Casimir inequalities for a spin-(½, 1, 1) Heisenberg strip with three sites, one heptagon and one octagon per cell

Each cell n ∈ ℤ has spins aₙ, bₙ and cₙ of lengths ½, 1 and 1 (ħ = 1), and

H = Σₙ [3 aₙ·aₙ₊₁ + 4 (aₙ·bₙ₊₁ + cₙ·aₙ₊₂ + bₙ·cₙ₊₁)].

Bound the ground-state energy per cell, e, in exact rationals by adding angular momenta.

Bounds are rounded outwards (lower ones down, upper ones up), but a fraction's decimal after ≈ is rounded to the nearest. The gap and percentages come from the printed bounds.

Averaged over n, let x = ⟨aₙ·aₙ₊₁⟩, y = ⟨aₙ·bₙ₊₁ + cₙ·aₙ₊₂⟩/2 and z = ⟨bₙ·cₙ₊₁⟩, so that e = 3x + 8y + 4z. A block here is two groups of spins, with one coupling inside each and one between them. The pairs in a group of total length A add up to [A(A + 1) − Σs(s + 1)]/2, and groups of lengths A ≥ B have a scalar product in [−B(A + 1), AB]. A block's lowest level, averaged over its images under the lattice's symmetries, is a linear inequality on the means, and a linear program combines these.

Single bonds give x ≥ −3/4, y ≥ −1 and z ≥ −2, so e ≥ −9/4 − 8 − 8 = −73/4 = −18.25.

Blocks of three spins:
- a₂·(a₁ + a₃) ≥ −½×(1 + 1), so x ≥ −1/2 (the last optimum had −3/4).
- a₃·(c₁ + b₄) ≥ −½×(2 + 1), so y ≥ −3/4 (was −1).
- b₂·(a₁ + c₃) ≥ −1×(3/2 + 1), so y + z ≥ −5/2 (was −3).
Then e = 3x + 4y + 4(y + z) ≥ −3/2 − 3 − 10 = −29/2 = −14.5. An optimal point is x = −1/2, y = −3/4, z = −7/4.

Blocks of four spins:
- a₂·(a₁ + a₃ + b₃) ≥ −½×(2 + 1), so 2x + y ≥ −3/2 (was −7/4).
- a₃·(c₁ + a₂ + b₄) ≥ −½×(5/2 + 1), so x + 2y ≥ −7/4 (was −2).
Then e = (2/3)(2x + y) + (5/3)(x + 2y) + 4(y + z) ≥ −1 − 35/12 − 10 = −167/12 ≈ −13.9167. An optimal point is x = −5/12, y = −2/3, z = −11/6.

Blocks of five spins:
- a₃·(c₁ + a₂ + a₄ + b₄) ≥ −½×(3 + 1), so x + y ≥ −1 (was −13/12).
Then e = 2(x + y) + (x + 2y) + 4(y + z) ≥ −2 − 7/4 − 10 = −55/4 = −13.75. An optimal point is x = −1/4, y = −3/4, z = −7/4. Such blocks of six gain nothing in x, y and z alone.

All two-group blocks of up to six among nine consecutive spins (ordered a₁, b₁, c₁, a₂, …), with 16 unknowns, give e ≥ −13.6063 from 15 inequalities, a separate certificate that is not printed.

From above, take products of blocks in which two groups at full length are coupled to their least total spin. The projection theorem gives the moments, and a bond between blocks has their product. Periods of 1, 2 and 3 cells were searched.
- Single spins, repeated every three cells: point a₁, b₁, c₁, a₂, c₃ up and b₂, c₂, a₃, b₃ down. Then x = (1/4 − 2×1/4)/3 = −1/12, y = (−5×1/2 + 1/2)/6 = −1/3 and z = −1, so e ≤ −83/12 ≈ −6.9167.
- Pairs, repeated every two cells: couple a₁ with a₂ to a singlet, so that ⟨a₁·a₂⟩ = −3/4; couple b₁ with c₂ to a singlet, so that ⟨b₁·c₂⟩ = −2; likewise b₂ with c₃. Then x = (−3/4 + 0)/2 = −3/8, y = 0 and z = −2, so e ≤ −73/8 = −9.125.
- Up to five spins, repeated every three cells: couple a₁ + c₃ (spin 3/2) with b₂ to total spin ½, pointing up, so that ⟨a₁·b₂⟩ = −5/6, ⟨b₂·c₃⟩ = −5/3, ⟨aᶻ₁⟩ = 5/18, ⟨cᶻ₃⟩ = 5/9 and ⟨bᶻ₂⟩ = −1/3; couple b₁ with c₂ to a singlet, so that ⟨b₁·c₂⟩ = −2; couple a₂ + c₄ (spin 3/2) with b₃ + a₆ (spin 3/2) to a singlet, so that, for example, ⟨a₂·a₆⟩ = −5/12, ⟨b₃·c₄⟩ = −5/3 and ⟨a₂·b₃⟩ = −5/6. Then x = 0, y = (−3×5/6 + 3×0)/6 = −5/12 and z = (−2 − 2×5/3)/3 = −16/9, so e ≤ −94/9 ≈ −10.4444.

Numerically, weighted clusters of 9 spins certify e ≥ −14.572 (0.2 s for the best cluster tried), and a matrix-product state of bond dimension 32 certifies e ≤ −11.650 (3 s). The gap between the rational bounds −13.6063 (from all two-group blocks) and −94/9 is 3.16, about 27% of |e| ≈ 11.650.

The matrix-product state has x = −0.1358, y = −0.5897 and z = −1.6312 (uncertified). Its excess over −55/4, which includes its own error, is the sum of each inequality's slack times its multiplier:

inequality | slack | multiplier | product
x + y ≥ −1 | 0.2745 | 2 | 0.5490
x + 2y ≥ −7/4 | 0.4348 | 1 | 0.4348
y + z ≥ −5/2 | 0.2791 | 4 | 1.1164

These products, from the rounded means, add up to 2.1002.

With coupling J on the y and z bonds, e = 3x + 2Jy + Jz. Leaving out the uncoupled pairs, the inequalities above give:

J | optimal x, y, z | e ≥
0 to 3 | −1/2, −1/2, −2 | −3/2 − 3J
3 to 12 | −1/4, −3/4, −7/4 | −3/4 − (13/4)J